A trapped particle with a non-parabolic dispersion

(a) A particle in three dimensions has the energy K + r², with ħ = 1 and K = 4p⁶ + p⁴/2 − p², where p is the size of its momentum. Enclose its lowest level with angular momentum ℓ = 1, written E₀.
(b) As in (a), with K = 9p⁶ + p⁴/2 − p².

Bounds are rounded outwards (lower ones down, upper ones up). Gaps and percentages come from the rounded numbers as printed.

(a) In momentum space the trap acts as the kinetic energy and K as the potential. Renaming p as r gives H = −∇² + V. Here V = 4r⁶ + r⁴/2 − r². Writing ψ = rYf(r), with Y a spherical harmonic, makes f a radial function in 5 dimensions, with ∇²f = f″ + 4f′/r and weight r⁴.

For real W(r), integrating ‖f′ + Wf‖² by parts gives H = A†A + U, with A = d/dr + W and U = V + div W − W², where div W = W′ + 4W/r (it is enough to treat f that vanish near r = 0). As A†A ≥ 0, E₀ ≥ inf U, and a number lies under U if the difference can be written with no negative term.

With W = ar, U = 4r⁶ + r⁴/2 − (a² + 1)r² + 5a, and inf U is largest near a = 2.93. For W = 3r,
  div W = 15 and W² = 9r²
  U = 4r⁶ + r⁴/2 − 10r² + 15
  U − 37/4 = 4r⁶ + r⁴/2 − 10r² + 23/4 = (r² − 7/8)²(4r² + 15/2) + r²/16 + 1/128 ≥ 0
so E₀ ≥ 37/4 = 9.25.

With W = br³ + ar, U = (4 − b²)r⁶ + (1/2 − 2ab)r⁴ + (−a² + 7b − 1)r² + 5a, and inf U is largest near a = 2.25 and b = 1.23. For W = 7r³/6 + 9r/4,
  div W = 49r²/6 + 45/4 and W² = 49r⁶/36 + 21r⁴/4 + 81r²/16
  U = 95r⁶/36 − 19r⁴/4 + 101r²/48 + 45/4
  U − 56/5 = 95r⁶/36 − 19r⁴/4 + 101r²/48 + 1/20 = (95/36)r²(r² − 11/12)² + (19/216)(r² − 2/3)² + 7r²/1728 + 53/4860 ≥ 0
so E₀ ≥ 56/5 = 11.2.

Upper bound. The mean energy of any trial state is at least E₀. The state f = e^(−ar²/2) has ⟨rⁿ⁺²⟩/⟨rⁿ⟩ = (n + 5)/(2a), and kinetic energy 5a/2. So ⟨H⟩ = 5a/2 + 315/(2a³) + 35/(8a²) − 5/(2a), which has a minimum near a = 3.70, and a = 4 gives E₀ ≤ 10 + 315/128 + 35/128 − 5/8 = 775/64 < 12.110.

A more flexible state does better. Take f = (1 + 2r²)φ with φ = e^(−5r²/2), so that f′/φ = −10r³ − r. Averaging over the normalized φ², ⟨rⁿ⁺²⟩/⟨rⁿ⟩ = (n + 5)/10, so ⟨r²⟩ = 1/2, ⟨r⁴⟩ = 7/20, ⟨r⁶⟩ = 63/200, ⟨r⁸⟩ = 693/2000 and ⟨r¹⁰⟩ = 9009/20000. Then
  norm = ⟨4r⁴ + 4r² + 1⟩ = 7/5 + 2 + 1 = 22/5
  kinetic = ⟨100r⁶ + 20r⁴ + r²⟩ = 63/2 + 7 + 1/2 = 39
  potential = ⟨16r¹⁰ + 18r⁸ + 2r⁶ − 7r⁴/2 − r²⟩ = 9009/1250 + 6237/1000 + 63/100 − 49/40 − 1/2 = 30873/2500
and E₀ ≤ (39 + 30873/2500)/(22/5) < 11.671.

So 11.200 ≤ E₀ ≤ 11.671, a gap of 4.0% of the height above the bottom of the well (11.7). Numerically (uncertified) E₀ ≈ 11.5887. On the same scale the lower bounds 9.250 and 11.200 miss it by 20% and 3.3%, and the upper bounds 12.110 and 11.671 by 4.5% and 0.70%.

(b) Here V = 9r⁶ + r⁴/2 − r².

With W = ar, U = 9r⁶ + r⁴/2 − (a² + 1)r² + 5a, and inf U is largest near a = 3.58. For W = 4r,
  div W = 20 and W² = 16r²
  U = 9r⁶ + r⁴/2 − 17r² + 20
  U − 67/6 = 9r⁶ + r⁴/2 − 17r² + 53/6 = 9r²(r² − 2/3)² + (25/2)(r² − 21/25)² + 1/75 ≥ 0
so E₀ ≥ 67/6 > 11.16.

With W = br³ + ar, U = (9 − b²)r⁶ + (1/2 − 2ab)r⁴ + (−a² + 7b − 1)r² + 5a, and inf U is largest near a = 2.77 and b = 1.80. For W = 9r³/5 + 14r/5,
  div W = 63r²/5 + 14 and W² = 81r⁶/25 + 252r⁴/25 + 196r²/25
  U = 144r⁶/25 − 479r⁴/50 + 94r²/25 + 14
  U − 55/4 = 144r⁶/25 − 479r⁴/50 + 94r²/25 + 1/4 = (144/25)r²(r² − 7/8)² + (1/2)(r² − 13/20)² + 31/800 ≥ 0
so E₀ ≥ 55/4 = 13.75.

Upper bound. The state f = e^(−ar²/2) has ⟨rⁿ⁺²⟩/⟨rⁿ⟩ = (n + 5)/(2a), and kinetic energy 5a/2. So ⟨H⟩ = 5a/2 + 2835/(8a³) + 35/(8a²) − 5/(2a), which has a minimum near a = 4.53, and a = 5 gives E₀ ≤ 25/2 + 567/200 + 7/40 − 1/2 = 1501/100 = 15.01.

A more flexible state does better. Take f = (1 + 2r²)φ with φ = e^(−3r²), so that f′/φ = −12r³ − 2r. Averaging over the normalized φ², ⟨rⁿ⁺²⟩/⟨rⁿ⟩ = (n + 5)/12, so ⟨r²⟩ = 5/12, ⟨r⁴⟩ = 35/144, ⟨r⁶⟩ = 35/192, ⟨r⁸⟩ = 385/2304 and ⟨r¹⁰⟩ = 5005/27648. Then
  norm = ⟨4r⁴ + 4r² + 1⟩ = 35/36 + 5/3 + 1 = 131/36
  kinetic = ⟨144r⁶ + 48r⁴ + 4r²⟩ = 105/4 + 35/3 + 5/3 = 475/12
  potential = ⟨36r¹⁰ + 38r⁸ + 7r⁶ − 7r⁴/2 − r²⟩ = 5005/768 + 7315/1152 + 245/192 − 245/288 − 5/12 = 29665/2304
and E₀ ≤ (475/12 + 29665/2304)/(131/36) = 120865/8384 < 14.42.

So 13.75 ≤ E₀ ≤ 14.42, a gap of 4.7% of the height above the bottom of the well (14.4). Numerically (uncertified) E₀ ≈ 14.300. On the same scale the lower bounds 11.16 and 13.75 miss it by 22% and 3.8%, and the upper bounds 15.01 and 14.42 by 4.9% and 0.83%.